The 4dπ level of KF²⁷⁺ at R = 1 bohr

An electron in ℝ³ has H = −½Δ − 19/r_A − 9/r_B in atomic units, with A and B fixed 1 apart. In ξ = r_A+r_B and η = r_B−r_A, 4dπ has axial angular momentum m = 1, one node in ξ and one node in η. We enclose the 4dπ eigenvalue E.

Bounds are rounded outwards (lower ones down, upper ones up). Gaps and percentages come from the printed numbers, unless stated otherwise.

At R = 0 the level is the 4d state of charge 28, at −49/2. 3pπ and 4dπ never cross, so at large R they end at −361/18 (n = 3 on A) and −361/32 (n = 4 on A), 4dπ with parabolic numbers n₁ = 1, n₂ = 1.

With E = −2p², 2r_Ar_B(H−E) splits into
X = −∂(ξ²−1)∂ + 1/(ξ²−1) + p²(ξ²−1) − 28ξ on ξ > 1 and Y = −∂(1−η²)∂ + 1/(1−η²) + p²(1−η²) − 10η on |η| < 1.
Let α be X's second eigenvalue, and β Y's second. Both grow with p, and they cancel at the p of 4dπ. So any p and λ with α ≥ λ ≥ −β prove E ≥ −2p², and the reverse inequalities prove the reverse.

For a lower bound take p = 3.12 and λ = −13, and put ν = 28/2p = 175/39 and x = 6.24(ξ−1). Expand in Laguerre functions, f = √x e^(−x/2) Σ cₖLₖ⁽¹⁾(x), whose squared norms go as the binomials C(k+1,1). X is the diagonal 12.48(k+1) − ν(ν−1) − 28, plus D†D with D = x d/dx + x/2 − 136/39, minus 3.12/(x+12.48). D†D is a sum of squares that link neighbouring k. The last term is −1/4 plus more squares, since f²x/(x+12.48) is the minimum of (f−d)² + xd²/12.48 over a second series d with coefficients dₖ. Dropping the squares that reach k ≥ 4 can only lower X + 13. It leaves a diagonal tail ≥ 31.5 and this form, exact in the proof and rounded here:
−18.42c₀² − 11.88c₁² + 19.63c₂² + 76.09c₃² + (2.987c₀ + 2c₁)² + 2(1.987c₁ + 3c₂)² + 3(0.9872c₂ + 4c₃)² + 0.25(c₀ − d₀)² + 0.5(c₁ − d₁)² + 0.75(c₂ − d₂)² + (c₃ − d₃)² + 0.04006(d₀ − d₁)² + 0.1202(d₁ − d₂)² + 0.2404(d₂ − d₃)².
Gaussian elimination, here and below on the exact form, gives the pivots 0.290 (d₀), −9.46 (c₀), 0.655 (d₁), 3.88 (c₁), 1.09 (d₂), 4.47 (c₂), 1.18 (d₃), 93.2 (c₃). Each negative one counts an eigenvalue under λ, and with one negative pivot, α ≥ −13.

On series Σ (2l+1)uₗPₗ⁽¹⁾(η) of associated Legendre functions, Y − 13 has the form Σ C(l+1,2)[(2l+1)(l²+l−23)uₗ² + 10(l+2)(uₗ−uₗ₊₁)² + 9.7344(l+2)(l+3)(uₗ−uₗ₊₂)²/(2l+3)]. Dropping the squares that reach l ≥ 8 leaves a tail ≥ 49 and this symmetric 7×7 band matrix:
l | diagonal | to l+1 | to l+2 | pivot
1 | −9.637 | −30 | −23.36 | −9.64
2 | −21.56 | −120 | −83.44 | 71.8
3 | 176.1 | −300 | −194.7 | 202
4 | 1085 | −600 | −371.7 | 363
5 | 3629 | −1050 | −629.0 | 994
6 | 8289 | −1680 | – | 3823
7 | 16169 | – | – | 13486
With one negative pivot, β ≥ 13 and E ≥ −2(3.12)² ≥ −19.47.

For an upper bound keep every square, but set the coefficients with k ≥ 4 or l ≥ 8 to zero, which can only raise α and β. At p = 3.1, λ = −13 and ν = 140/31, X + 13 gives
−18.73c₀² − 12.66c₁² + 18.21c₂² + 73.88c₃² + (3.016c₀ + 2c₁)² + 2(2.016c₁ + 3c₂)² + 3(1.016c₂ + 4c₃)² + 4(0.01613c₃)² + 0.25(c₀ − d₀)² + 0.5(c₁ − d₁)² + 0.75(c₂ − d₂)² + (c₃ − d₃)² + 0.04032(d₀ − d₁)² + 0.1210(d₁ − d₂)² + 0.2419(d₂ − d₃)² + 0.4032d₃²,
with pivots 0.290 (d₀), −9.60 (c₀), 0.656 (d₁), 3.35 (c₁), 1.09 (d₂), −3.81 (c₂), 1.59 (d₃), 161 (c₃), so α < −13. Y − 13 gives Σ C(l+1,2)[(2l+1)(l²+l−23)uₗ² + 10(l+2)(uₗ−uₗ₊₁)² + 9.61(l+2)(l+3)(uₗ−uₗ₊₂)²/(2l+3)]:
l | diagonal | to l+1 | to l+2 | pivot
1 | −9.936 | −30 | −23.06 | −9.94
2 | −22.63 | −120 | −82.37 | 68.0
3 | 173.3 | −300 | −192.2 | 189
4 | 1079 | −600 | −366.9 | 291
5 | 3618 | −1050 | −621.0 | 220
6 | 9253 | −1680 | – | −14571
7 | 20105 | – | – | 22833
With 2 negative pivots, β < 13 and E < −19.22.

Keeping N Laguerre and L Legendre terms, and tuning p, gives these bounds on E. The spreads are the distances between the two bounds on α, and on β, at the true p.
N | L | α spread | β spread | lower | upper | gap/(−E) | time
0 | 0 | – | – | −45.2 | none | – | 5 ms
3 | 3 | 0.1 | 5 | −22.4 | −18.5 | 20% | 7 ms
3 | 5 | 0.1 | 0.9 | −19.96 | −19.28 | 3.5% | 7 ms
4 | 7 | 2×10⁻⁹ | 0.008 | −19.3560 | −19.3504 | 0.029% | 6 ms
4 | 9 | 2×10⁻⁹ | 2×10⁻⁵ | −19.350680 | −19.350664 | 8.3×10⁻⁵% | 7 ms
4 | 11 | 2×10⁻⁹ | 2×10⁻⁸ | −19.350665185 | −19.350665168 | 8.8×10⁻⁸% | 7 ms
The first row, with no squares, solves 8p + 14/p − 196/p² = 32.25. With long cuts but one whole group of squares omitted, the bound is −29.6 without 10(1−η) (53% too low), −26.7 without p²(1−η²) (38% too low), −22.8 without D†D (18% too low) and −19.389 without the differences of the dₖ (0.20% too low).

Uncertified, the eigenfunctions of X and Y for 4dπ have ⟨ξ⟩ = 1.712, ⟨ξ²⟩ = 3.289, ⟨η⟩ = 0.099 and ⟨η²⟩ = 0.251. So ⟨1/r_A⟩ = 2(1.712 + 0.099)/(3.289 − 0.251) = 1.19, ⟨1/r_B⟩ = 2(1.712 − 0.099)/(3.289 − 0.251) = 1.06. Their unrounded values give ⟨−½Δ⟩ = 12.9 and, by the virial theorem, dE/dR = 6.5.

Going through the united atom's n = 4 shell, cuts that reach a gap of 0.01% before rounding give:
level | ξ, η nodes | p | N | L | E
4sσ | 3, 0 | 2.8 | 5 | 7 | [−16.033, −16.031]
4pσ | 2, 1 | 3.0 | 5 | 8 | [−17.748, −17.745]
4pπ | 2, 0 | 2.9 | 5 | 7 | [−16.708, −16.707]
4dσ | 1, 2 | 3.5 | 4 | 9 | [−24.821, −24.820]
4dπ | 1, 1 | 3.1 | 4 | 8 | [−19.351, −19.350]
4dδ | 1, 0 | 3.0 | 4 | 7 | [−17.621, −17.620]
4fσ | 0, 3 | 4.2 | 3 | 10 | [−34.589, −34.587]
4fπ | 0, 2 | 3.6 | 3 | 9 | [−26.253, −26.252]
4fδ | 0, 1 | 3.2 | 3 | 7 | [−20.998, −20.995]
4fφ | 0, 0 | 3.1 | 3 | 6 | [−18.739, −18.737]
This proves 4fσ < 4fπ < 4dσ < 4fδ < 4dπ < 4fφ < 4pσ < 4dδ < 4pπ < 4sσ.